Local energies of the spin-½ Ising J₁–J₂ chain with a field along x

Each site n ∈ ℤ has a spin Sₙ of length ½ (ħ = 1), and

H = Σₙ [SᶻₙSᶻₙ₊₁ + 0.5 SᶻₙSᶻₙ₊₂ − Sˣₙ].

Bound the ground-state energy per site, e, by Barta's inequality with Jastrow functions.

Bounds are rounded outwards (lower ones down, upper ones and ⟨H⟩ up). Gaps come from the printed bounds.

No off-diagonal element in the z basis is positive. The ground state is then nonnegative, so for any ψ > 0, e is an average of the local energy Hψ/ψ per site over configurations, and at least its minimum.

For ψ = 1 the local energy is −0.125 on the repeated pattern ↑, −0.625 on ↑↓ and −0.5 on ↑↑↑↓, and a search of all patterns finds nothing lower than −0.625.

For ψ = Πₙ u^(2 SᶻₙSᶻₙ₊₁) v^(2 SᶻₙSᶻₙ₊₂), lowering Sᶻₙ multiplies ψ by u^(−2Sᶻₙ₋₁ − 2Sᶻₙ₊₁) v^(−2Sᶻₙ₋₂ − 2Sᶻₙ₊₂) (with the values before the move).

pattern | local energy | at u = 5/6, v = 9/10
↑ | 0.375 − 0.5u⁻²v⁻² | −0.5139
↑↓ | −0.125 − 0.5u²v⁻² | −0.5537
↑↑↓ | −11/24 − (1/6)u²v² | −0.5521
↑↑↑↓ | −0.125(u⁻²v² + u²v²) − 0.25v⁻² | −0.5248
↑↑↓↓ | −0.125 − 0.5v² | −0.5300

Each piece of the local energy depends on at most five consecutive spins, so a configuration is a path through overlapping words, and the lowest is a cycle. The table shows a few, including the lowest from a search of them all, the pattern ↑↓, so e ≥ −0.5537.

A matrix-product state of bond dimension 16 gives e ≤ −0.53022. Each row below optimizes one factor for every product of z components of its type and of even degree. The factors printed above were simplified, so a row of the same type can do better. A gap is the distance to −0.53022 as a fraction of |e| ≈ 0.53022.

products | factors | e ≥ | gap | some lowest patterns | ⟨H⟩ in ψ | time
pairs, distance ≤ 1 | 1 | −0.625 | 18% | ↑↓↓, ↑↑↓↓ | −0.49999 | 0.01 s
pairs, distance ≤ 2 | 2 | −0.549 | 3.5% | ↑, ↑↓, ↑↓↓ | −0.52959 | 0.01 s
pairs, distance ≤ 3 | 3 | −0.5346 | 0.83% | ↑, ↑↓, ↑↑↓↓ | −0.53019 | 0.02 s
pairs, distance ≤ 4 | 4 | −0.5334 | 0.60% | ↑, ↑↓, ↑↑↓↓↑↓ | −0.53021 | 0.03 s
pairs, distance ≤ 5 | 5 | −0.5328 | 0.49% | ↑, ↑↓, ↑↑↓↓↑↓ | −0.53021 | 0.03 s
pairs, distance ≤ 6 | 6 | −0.5326 | 0.45% | ↑, ↑↑↓↓, ↑↑↓↑↓↑↓ | not computed | 0.1 s
degree ≤ 4, distance ≤ 5 | 15 | −0.53076 | 0.10% | ↑↓, ↑↑↓, ↑↑↑↑↓ | −0.53022 | 0.1 s
degree ≤ 4, distance ≤ 6 | 26 | −0.53035 | 0.025% | ↑, ↑↑↑↓↓↓, ↑↑↑↑↑↓↓ | not computed | 0.4 s

So local energies and that state give −0.53035 ≤ e ≤ −0.53022. The lower bound comes from the optimized factors of the row “degree ≤ 4, distance ≤ 6”, by a separate certificate that is not printed. For comparison, locally translation-invariant density matrices on six spins give e ≥ −0.53076 (0.1 s), a gap of 0.00054, which is 4.2 times wider than the 0.00013 of local energies.